Bending Li₂H⁶⁺

In shape I: Nuclei 1–3, of charges 3, 1, 3, are fixed in the xy plane with R₁₂ = 1.4, R₂₃ = 1.4 and an angle of 60° at 2, which the x axis bisects. The angle opens to 90° in II, 120° in III, 150° in IV and 170° in V. An electron in ℝ³ has H = −½Δ − Σ Zᵢ/rᵢ in atomic units, Zᵢ being the 3 charges and rᵢ its distances to them. How do I, II, III, IV and V rank by the ground energy E, and by E + U with the nuclear repulsion U?

Bounds are rounded outwards (lower ones down, upper ones up). Differences and the percentage come from the printed bounds.

First, each one's point group, its repulsion, and the upper bound from an atomic orbital exp(−Zᵢrᵢ) on the best site:
I (C₂v): U = 15/1.4 is in [10.71428, 10.71429]. Site 1 feels the potential 4/1.4 ≈ 2.86, and gives E ≤ −7.35.
II (C₂v): U = 6/1.4 + 9/√3.92 is in [8.83140, 8.83141]. Site 1 feels the potential 1/1.4 + 3/1.98 ≈ 2.23, and gives E ≤ −6.72.
III (C₂v): U = 6/1.4 + 9/√5.88 is in [7.99725, 7.99726]. Site 1 feels the potential 1/1.4 + 3/2.42 ≈ 1.95, and gives E ≤ −6.45.
IV (C₂v): U = 6/1.4 + 9/2.704592 is in [7.61338, 7.61339]. Site 1 feels the potential 1/1.4 + 3/2.70 ≈ 1.83, and gives E ≤ −6.32.
V (C₂v): U = 6/1.4 + 9/2.789345 is in [7.51227, 7.51228]. Site 1 feels the potential 1/1.4 + 3/2.79 ≈ 1.79, and gives E ≤ −6.28.

By Lieb's monotonicity theorem, E can't fall if none of the 3 distances shrinks.
E(I) ≤ E(II): going from one to the other stretches R₁₃ from 1.4 to 1.98.
E(II) ≤ E(III): going from one to the other stretches R₁₃ from 1.98 to 2.42.
E(III) ≤ E(IV): going from one to the other stretches R₁₃ from 2.42 to 2.70.
E(IV) ≤ E(V): going from one to the other stretches R₁₃ from 2.70 to 2.79.

Write E = −k²/2. Relative to −½Δ + k²/2, each k/rᵢ has the eigenvalue 1/n on the nth shell of Sturmians (hydrogen orbitals with exponent k) about its site. Raising these to 1/(N+1) past shell N can only strengthen the attraction, and dropping them only weaken it, so finite matrices enclose E (Birman–Schwinger). The table has these enclosures, and how many of the 10 pairs they order.
N | I | II | III | IV | V | by E | by E+U | time
2 | [−9.57, −5.80] | [−9.42, −5.00] | [−9.41, −4.78] | [−9.40, −4.71] | [−9.40, −4.69] | 0 | 0 | 60 ms
4 | [−8.11, −7.32] | [−7.51, −6.15] | [−7.40, −5.61] | [−7.38, −5.38] | [−7.37, −5.31] | 0 | 3 | 70 ms
6 | [−7.89, −7.58] | [−7.12, −6.59] | [−6.86, −6.11] | [−6.77, −5.87] | [−6.75, −5.80] | 4 | 4 | 90 ms
8 | [−7.83, −7.68] | [−7.00, −6.73] | [−6.70, −6.31] | [−6.58, −6.12] | [−6.55, −6.07] | 7 | 7 | 0.2 s
12 | [−7.789, −7.734] | [−6.929, −6.832] | [−6.60, −6.45] | [−6.46, −6.28] | [−6.42, −6.24] | 8 | 9 | 1.0 s

N = 12 leaves open IV/V in E + U. The ground state is invariant under its point group, and the same shells give a floor ρ under the second invariant level. So an invariant Gaussian trial function with variance σ² has Temple's E ≥ ⟨H⟩ − σ²/(ρ − ⟨H⟩).
IV: 142 functions (2.1 s) give E ≤ ⟨H⟩ ≤ −6.384157 and σ² ≤ 0.000524; with ρ = −3.99, E(IV) ≥ −6.384157 − 0.000524/2.394157 ≥ −6.38438.
V: 142 functions (2.1 s) give E ≤ ⟨H⟩ ≤ −6.345512 and σ² ≤ 0.000552; with ρ = −3.98, E(V) ≥ −6.345512 − 0.000552/2.365512 ≥ −6.34575.

With the best bounds above, the differences in E are II − I in [0.80, 0.96], III − II in [0.23, 0.48], IV − III in [0.06, 0.22] and V − IV in [0.03840, 0.03887]. So I < II < III < IV < V. The widest enclosure is 11% of the least difference between I and V, 1.38825. The differences in E + U are IV − V in [0.06223, 0.06272], III − IV in [0.16, 0.32], II − III in [0.35, 0.61] and I − II in [0.92, 1.08]. So V < IV < III < II < I.